Freezing one spin at a time: a lower bound for a 12-site piece of the triangular lattice in the attractive Hubbard model

The sites, with one orbital each, lie on a triangular grid:

 1   2           3
   4   5   6   7   8
     9      10
      11  12

The 17 nearest-neighbour bonds are 1–2, 4–5–6–7–8, 11–12, 1–4, 2–4, 2–5, 3–7, 3–8, 4–9, 5–9, 6–10, 7–10, 9–11 and 10–12. The Hamiltonian is H = −t Σ hᵢⱼ + U Σ nᵢ↑nᵢ↓, where hᵢⱼ = Σσ (c†ᵢσ cⱼσ + h.c.) hops along a bond. Here t = −1 and U = −2, so energies are in units of |t|.

We bound E₀, the lowest energy of this finite lattice model with 10 electrons, from below using only 12×12 matrices.

Bounds are rounded outwards (lower ones down, upper ones up), unless marked “about”. Gaps and percentages come from the printed numbers.

The one-electron levels are −2.143, −1.825, −1.574, −1.207, −1, −0.731, −0.483, 0.689, 1.028, 1.529, 2.577 and 3.141, so 10 free electrons close a shell below a gap of 0.269. Minimizing the one-body part and the interaction separately gives about −25.50. From above, the best determinant found gives −20.111 and a Lanczos vector of spin 0 over 627,264 determinants gives E₀ ≤ −20.792, a correlation energy of 0.681.

Every multiplet has a state with five electrons of each spin. Write H = H↑ + H↓, where H↑ has the up spins' one-body terms and half of the interaction. The down electrons don't move in H↑ (a Falicov–Kimball model), so its minimum is found by freezing them on five sites, lowering those by 1, and filling the lowest five levels. H↓ has the same minimum. There are 792 patterns, in 582 symmetry classes, and all were bounded in interval arithmetic in 0.03 s. These are the lowest eight and the highest two. A bond is cut if just one of its ends holds a frozen electron.

frozen on | equivalent patterns | bonds cut | moving electrons there | energy ≥
{2, 3, 4, 7, 8} | 1 | 7 | 3.21 | −10.7085
{3, 4, 5, 7, 8} | 1 | 8 | 3.16 | −10.6594
{3, 4, 7, 8, 12} | 1 | 8 | 3.17 | −10.6181
{3, 4, 7, 8, 10} | 1 | 7 | 3.13 | −10.6169
{2, 3, 4, 5, 7} | 2 | 9 | 3.21 | −10.6149
{3, 4, 5, 7, 12} | 2 | 12 | 3.32 | −10.6093
{2, 3, 4, 7, 10} | 2 | 10 | 3.23 | −10.6092
{3, 4, 5, 7, 10} | 2 | 11 | 3.28 | −10.6052
{2, 5, 9, 11, 12} | 1 | 6 | 3.03 | −9.9781
{1, 2, 9, 11, 12} | 1 | 6 | 2.75 | −9.9417

With {2, 3, 4, 7, 8} frozen, the filled levels are −2.505, −2.392, −2.147, −2 and −1.665, and the next is −0.865. Before rounding, the filled levels add up to the table's first energy, so E₀ ≥ 2×(−10.7085) = −21.4170. That closes 87% of the distance from −25.50 to the upper bound and leaves 92% of the correlation energy.

Nothing yet makes the frozen and the moving electrons share one density, as the two spins do at Sᶻ = 0 in any multiplet. Adding Σ wᵢ(nᵢ↑ − nᵢ↓) to H↑ and subtracting it from H↓ leaves H unchanged, and keeps the halves mirror images. A moving electron now pays wᵢ and a frozen one −wᵢ. The table gives mean densities per spin and site for the pattern above, each rounded on its own, and tuned values of w, with w₁ = 0.

equivalent sites | frozen | moving | trial state | w
1 | 0 | 0.24 | 0.24 | 0
2 | 1 | 0.67 | 0.42 | −0.19
3, 8 | 1 | 0.61 | 0.59 | −0.19
4 | 1 | 0.68 | 0.56 | −0.29
5 | 0 | 0.32 | 0.43 | −0.14
6 | 0 | 0.25 | 0.34 | −0.17
7 | 1 | 0.64 | 0.61 | −0.26
9 | 0 | 0.23 | 0.34 | −0.12
10 | 0 | 0.28 | 0.42 | −0.2
11 | 0 | 0.21 | 0.18 | 0
12 | 0 | 0.26 | 0.30 | −0.14

lowest patterns now | bonds cut | filled levels' sum ≥ | Σw over the pattern | energy ≥
{3, 4, 5, 7, 8} | 8 | −11.5974 | −1.07 | −10.5274
{3, 5, 7, 8, 9} | 7 | −11.4274 | −0.9 | −10.5274
{1, 2, 6, 7, 11} | 10 | −11.1472 | −0.62 | −10.5272
{1, 2, 3, 7, 8} | 5 | −11.3564 | −0.83 | −10.5264
{1, 3, 8, 9, 10} | 10 | −11.2260 | −0.7 | −10.5260
{2, 3, 4, 7, 8} | 7 | −11.6458 | −1.12 | −10.5258

So E₀ ≥ 2×(−10.5274) = −21.0548, and the gap shrinks by 58%, to 39% of the correlation energy. For other U and electron numbers N the same steps give:

U | N | a lowest pattern at w = 0 | bonds cut | E₀ ≥ | with tuned w | E₀ ≤ (determinant)
−4 | 10 | {4, 5, 7, 10, 11} | 13 | −28.557 | −28.234 | −26.228
0.5 | 10 | {1, 6, 9, 11, 12} | 8 | −14.756 | −14.482 | −14.388
2 | 10 | {1, 6, 9, 11, 12} | 8 | −13.019 | −12.618 | −11.413
4 | 10 | {1, 3, 8, 11, 12} | 6 | −11.872 | −11.103 | −8.681
8 | 10 | {1, 3, 8, 11, 12} | 6 | −10.920 | −9.764 | −6.590
16 | 10 | {1, 3, 8, 11, 12} | 6 | −10.245 | −9.038 | −5.914
−2 | 4 | {5, 7} | 8 | −9.695 | −9.422 | −8.991
−2 | 6 | {4, 5, 7} | 10 | −14.190 | −13.769 | −13.204
−2 | 8 | {2, 4, 5, 7} | 9 | −17.904 | −17.641 | −16.814
−2 | 12 | {2, 3, 4, 7, 10, 11} | 12 | −24.509 | −24.234 | −23.304
−2 | 14 | {2, 3, 4, 5, 7, 10, 11} | 12 | −27.232 | −27.078 | −26.188
−2 | 16 | {1, 2, 3, 5, 7, 9, 10, 12} | 11 | −28.303 | −28.134 | −27.420